Planar squeezing of a spin 7: bounds from sums of squares

How closely can a spin have both S_x = 8 and S_y = 0? The mean of (S_x − 8)² + 2 S_y² is that of H + 64. On the 15 states of S = 7, with [S_x, S_y] = iS_z,
H = S_x² + 2 S_y² − 16 S_x.
Bound the lowest eigenvalue E.

Bounds are rounded outwards (lower ones down, upper ones up). Gaps and percentages come from the printed numbers, unless stated otherwise.

A coherent state along the unit vector n has ⟨S_x²⟩ = 45.5 n_x² + 3.5, so ⟨H⟩ = 45.5 n_x² + 91 n_y² − 112 n_x + 10.5. At n = (1, 0, 0), E ≤ −56.00. At the unrounded minimum the curvatures of ⟨H⟩/S are 3.000 and 29.00, so harmonic fluctuations would lower its −56.000 by (√29.00 − √3.000)²/4, to −59.336 (uncertified). With m the projection on the unrounded best n, the states m = 6 and 5 lie 16.0 and 32.0 above m = 7, and |⟨7|H|5⟩| ≈ 9.54. Mixing m ≥ 5 gives E ≤ −58.627, m ≥ 3 gives E ≤ −59.114 and m ≥ −1 gives E ≤ −59.184.

Berezin–Lieb. H is an integral over coherent-state projectors, which resolve the identity, of a function found by S_x → 8 n_x and S_x² → 8·8.5 n_x² − 4. So E is at least that function's minimum on the sphere. The function is 68 n_x² + 136 n_y² − 128 n_x − 12. Completing squares, E ≥ −12 − 64²/68 ≥ −72.24.

Real squares. Adding 0.07 times the Casimir S_x² + S_y² + S_z² = 56 gives H + 3.92 = 1.07 S_x² + 2.07 S_y² + 0.07 S_z² − 16 S_x. Completing each square, E ≥ −3.92 − 8²/1.07 ≥ −63.74. Equality would need the sharp values S_x ≈ 7.48, S_y = 0 and S_z = 0, against ΔS_y ΔS_z ≥ |⟨S_x⟩|/2 ≈ 3.74.

Complex squares are positive too, and bring in the commutators:
A = 1.17 S_x − 7.7, A†A = 1.3689 S_x² − 18.018 S_x + 59.29,
B = 0.17 S_z − 0.6 iS_y, B†B = 0.36 S_y² + 0.0289 S_z² − 0.102 S_x.
With 0.17 times the Casimir,
H + 9.52 = 1.17 S_x² + 2.17 S_y² + 0.17 S_z² − 16 S_x = A†A/1.17 + B†B/0.17 + r S_y² − 7.7²/1.17,
where r = 2.17 − 0.6²/0.17 ≈ 0.052 > 0. So E ≥ −9.52 − 7.7²/1.17 ≥ −60.20.

Diagonalization gives E ≤ −59.18444, which is about 3.18 below the best coherent state's −56.000. Gaps are shares of that 3.18. The ground state's unrounded moments give ⟨A†A/1.17⟩ ≈ 0.67, ⟨B†B/0.17⟩ ≈ 0.27 and ⟨r S_y²⟩ ≈ 0.071. The harmonic estimate is too low by 4.8%. The best sums of squares of polynomials of degree d in the spin give these bounds, beside the (uncertified) moments of their dual solutions. Each row has its own certificate, which isn't printed, so d = 1 can beat the rounded squares above.
d | operators | E ≥ | gap | ⟨S_x²⟩ | ⟨S_y²⟩ | ⟨S_z²⟩ | ⟨S_x⟩ | time
1 | 4 | −60.14670 | 30% | 43.31 | 0.92 | 11.77 | 6.58 | 20 ms
2 | 9 | −59.18484 | 0.013% | 46.14 | 1.36 | 8.50 | 6.75 | 50 ms
3 | 16 | −59.18445 | 0.00031% | 46.14 | 1.36 | 8.50 | 6.75 | 0.1 s
exact | – | −59.18445 | – | 46.14 | 1.36 | 8.50 | 6.75 | –

For other spins, with the linear terms multiplied by S/7, the energy, that scale and each method's gap are below. The row S = 7 uses the figures above, and the others unrounded ones.
S | E ≤ | scale | Berezin–Lieb | real squares | d = 1 | d = 2
7/2 | −13.60 | 1.35 | 557% | 177% | 55% | ≤0.01%
7 | −59.18 | 3.18 | 411% | 143% | 30% | 0.013%
14 | −245.06 | 7.07 | 353% | 123% | 17% | 0.010%
28 | −995.09 | 15.1 | 324% | 110% | 9.3% | ≤0.01%